Model of an ion on a combination sideband and a blue sideband with a Kerr term: which of two sectors lies lower

A doublet (σz = ±1, σ₊ = σ₋† = |↑⟩⟨↓|) couples to untruncated oscillators a and b. In units of a's quantum,
H = a†a + b†b + 2.5σz + 0.25a†²a² + 0.3(abσ₊ + a†b†σ₋) + 0.2(a†σ₊ + aσ₋).
E₁ is the lowest energy among the states that H connects to |0,0,↓⟩ (no quanta in a, none in b), and E₂ the same for |1,0,↓⟩. Enclose E₂ − E₁.

Bounds are rounded outwards (lower ones down, upper ones up), and pivots are rounded down. Gaps come from the printed numbers.

First sector. abσ₊ annihilates |0,0,↓⟩, and a†σ₊ and a†b†σ₋ alternately generate |0,0,↓⟩, |1,0,↑⟩, |2,1,↓⟩, |3,1,↑⟩, |4,2,↓⟩, …. In this chain d(n) = ⟨n|H|n⟩ and β(n) = ⟨n−1|H|n⟩², counting sites from 0.
|2j,j,↓⟩: d(2j) = 2j + j − 2.5 + 0.25(2j)(2j−1) = j² + 2.5j − 2.5, β(2j) = 0.09j(2j).
|2j+1,j,↑⟩: d(2j+1) = (2j+1) + j + 2.5 + 0.25(2j+1)(2j) = j² + 3.5j + 3.5, β(2j+1) = 0.04(2j+1).
Thus d = −2.5, 3.5, 1, 8, 6.5, 14.5, 14, 23, … and β = 0, 0.04, 0.18, 0.12, 0.72, 0.2, 1.62, 0.28, ….

Second sector. abσ₊ annihilates |1,0,↓⟩, and a†σ₊ and a†b†σ₋ alternately generate |1,0,↓⟩, |2,0,↑⟩, |3,1,↓⟩, |4,1,↑⟩, |5,2,↓⟩, ….
|2j+1,j,↓⟩: d(2j) = (2j+1) + j − 2.5 + 0.25(2j+1)(2j) = j² + 3.5j − 1.5, β(2j) = 0.09j(2j+1).
|2j+2,j,↑⟩: d(2j+1) = (2j+2) + j + 2.5 + 0.25(2j+2)(2j+1) = j² + 4.5j + 5, β(2j+1) = 0.04(2j+2).
Thus d = −1.5, 5, 3, 10.5, 9.5, 18, 18, 27.5, … and β = 0, 0.08, 0.27, 0.16, 0.9, 0.24, 1.89, 0.32, ….

In the first sector, ψ = (50, −2) has Σψ² = 2504 and Σdψ² = −6250 + 14 = −6236, and the links subtract 2(100√0.04) ≥ 40, so ⟨H⟩ ≤ (−6236 − 40)/2504 ≤ −2.506. For any weight q > 0, a link can lower the energy by at most qψ(n)² + (β/q)ψ(n−1)², by a completed square. So H ≥ diag R, with R(n) = d(n) − q(n) − β(n+1)/q(n+1) and q(0) = 0. In the second sector, q(2j) = 1.25(2j+1) and q(2j+1) = 1.25(2j+2) give, for n ≥ 1,
R(2j) = j² + 3.5j − 1.5 − 1.25(2j+1) − 0.032 = j² + j − 2.782,
R(2j+1) = j² + 4.5j + 5 − 1.25(2j+2) − 0.072(j+1) = j² + 1.928j + 2.428.
Beyond site 3, R(n) ≥ R(4) = 3.218 ≥ x = −1.514, so there the pivots of H − x, eliminated inwards by p(n) = d(n) − x − β(n+1)/p(n+1), are at least q(n). From q(4) = 6.25, rounding down:
p(3): 12.014 − 0.9/6.25 → 11.87
p(2): 4.514 − 0.16/11.87 → 4.5
p(1): 6.514 − 0.27/4.5 → 6.454
p(0): 0.014 − 0.08/6.454 → 0.001
All are positive, so E₂ ≥ −1.514 > −2.506 ≥ E₁.

Conversely, for E₂, ψ = (20, −1) has Σψ² = 401 and Σdψ² = −600 + 5 = −595, and the links subtract 2(20√0.08) ≥ 11.31, so ⟨H⟩ ≤ (−595 − 11.31)/401 ≤ −1.511. For E₁, q(2j) = 1.6(2j) and q(2j+1) = 1.6(2j+1) give
R(2j) = j² + 2.5j − 2.5 − 1.6(2j) − 0.025 = j² − 0.7j − 2.525,
R(2j+1) = j² + 3.5j + 3.5 − 1.6(2j+1) − 0.05625(j+1) = j² + 0.24375j + 1.84375.
Beyond site 3, R(n) ≥ R(4) = 0.075 ≥ x = −2.508, and from q(4) = 6.4:
p(3): 10.508 − 0.72/6.4 → 10.395
p(2): 3.508 − 0.12/10.395 → 3.496
p(1): 6.008 − 0.18/3.496 → 5.956
p(0): 0.008 − 0.04/5.956 → 0.001
Hence 0.992 ≤ E₂ − E₁ ≤ −1.511 + 2.508 = 0.997.

With more digits, and the two gaps' sum relative to the splitting of about 0.994:
last site kept | E₁ | E₂ | both gaps/splitting | decided | time
1 | [−2.506723, −2.506659] | [−1.51243, −1.51228] | 2.2e-4 | yes | 4 ms
2 | [−2.50671703, −2.50671660] | [−1.51239900, −1.51239817] | 1.3e-6 | yes | 6 ms
3 | [−2.5067167996, −2.5067167974] | [−1.5123985180, −1.5123985138] | 6.4e-9 | yes | 7 ms
So 0.9943182794 ≤ E₂ − E₁ ≤ 0.9943182858 from the last row, against 1 without the coupling. The last row's upper states have ⟨a†a⟩ ≈ 0.00116, ⟨b†b⟩ ≈ 1.66e-5 and ⟨σz⟩ ≈ −0.998, against ⟨a†a⟩ ≈ 1.00, ⟨b†b⟩ ≈ 2.56e-5 and ⟨σz⟩ ≈ −0.996 (uncertified).

With the couplings scaled by λ:
λ | E₂ − E₁
0.25 | [0.999, 1.000]
0.5 | [0.998, 0.999]
0.75 | [0.996, 0.997]
1 | [0.994, 0.995]
1.25 | [0.991, 0.992]
1.5 | [0.987, 0.988]
2 | [0.976, 0.977]